Casimir bounds for a Heisenberg magnet on the infinite square lattice

Site i has spin sᵢ and spin vector Sᵢ (ħ = 1), for which its name also stands. Letters name the sites of a cell, subscripts give the cell's coordinates, and H is the sum of h over all translations. Enclose the ground-state energy per cell, e₀, for
  (a) h = a₀₀·a₁₀ + 3a₀₀·a₀₁, with all spins 3/2
  (b) h = 2a₀₀·a₁₀ + 3a₀₀·a₀₁, with all spins 1
  (c) h = 5a₀₀·a₁₀ + 3a₀₀·a₀₁, with all spins 5/2

(a) Giving each term its own lowest eigenvalue, e₀ ≥ −15. Larger blocks can do better, and the addition of angular momenta solves some of them. Translates of a term count as the same term.

If the spins of two groups of sites add up to p ≥ q, the scalar product of their spin vectors is at least −q(p + 1). Allowing stars (a site with some of its neighbours), write h as the sum of the left sides in
  a₀₁·(a₀₀ + a₀₂) ≥ −(3/2)·4 = −6
  (1/2)a₁₁·(a₁₀ + a₀₁ + a₂₁ + a₁₂) ≥ −(1/2)·(3/2)·7 = −21/4
The shared terms add up: 1·2 + (1/2)·2 = 3 for a₀₀·a₀₁; (1/2)·2 = 1 for a₀₀·a₁₀. So e₀ ≥ −45/4 = −11.25. Allowing bipartite blocks (two groups with every bond between them) gains nothing.

For an upper bound, take the state, repeated under the translations (x, y) with x + y even, with
  a₀₀ᶻ = −3/2, a₁₀ᶻ = 3/2
A bond between separate factors of the state gives ⟨Sᵢᶻ⟩⟨Sⱼᶻ⟩. Two cells give e₀ ≤ [(−3/2)·(3/2) + 3·(−3/2)·(3/2) + (3/2)·(−3/2) + 3·(3/2)·(−3/2)]/2 = −9.

Hence −11.25 ≤ e₀ ≤ −9, a gap of 25% of the trial energy's depth below the spectrum's mean (at 0).

(b) Term by term, e₀ ≥ −10.

Allowing stars, write h as the sum of the left sides in
  (1/2)a₀₁·(a₀₀ + a₀₂) ≥ −(1/2)·1·3 = −3/2
  a₁₁·(a₁₀ + a₀₁ + a₂₁ + a₁₂) ≥ −1·5 = −5
Here (1/2)·2 + 1·2 = 3 for a₀₀·a₀₁; 1·2 = 2 for a₀₀·a₁₀. So e₀ ≥ −13/2 = −6.5. Allowing bipartite blocks gains nothing.

For an upper bound, take the state, repeated under the translations (x, y) with x + y even, with
  a₀₀ᶻ = −1, a₁₀ᶻ = 1
Two cells give e₀ ≤ [2·(−1) + 3·(−1) + 2·(−1) + 3·(−1)]/2 = −5.

Hence −6.5 ≤ e₀ ≤ −5, a gap of 30% of the trial energy's depth below the spectrum's mean (at 0).

(c) Term by term, e₀ ≥ −70.

Allowing stars, write h as the sum of the left sides in
  a₁₀·(a₀₀ + a₂₀) ≥ −(5/2)·6 = −15
  (3/2)a₁₁·(a₁₀ + a₀₁ + a₂₁ + a₁₂) ≥ −(3/2)·(5/2)·11 = −165/4
Here 1·2 + (3/2)·2 = 5 for a₀₀·a₁₀; (3/2)·2 = 3 for a₀₀·a₀₁. So e₀ ≥ −225/4 = −56.25. Allowing bipartite blocks gains nothing.

For an upper bound, take the state, repeated under the translations (x, y) with x + y even, with
  a₀₀ᶻ = −5/2, a₁₀ᶻ = 5/2
Two cells give e₀ ≤ [5·(−5/2)·(5/2) + 3·(−5/2)·(5/2) + 5·(5/2)·(−5/2) + 3·(5/2)·(−5/2)]/2 = −50.

Hence −56.25 ≤ e₀ ≤ −50, a gap of 13% of the trial energy's depth below the spectrum's mean (at 0).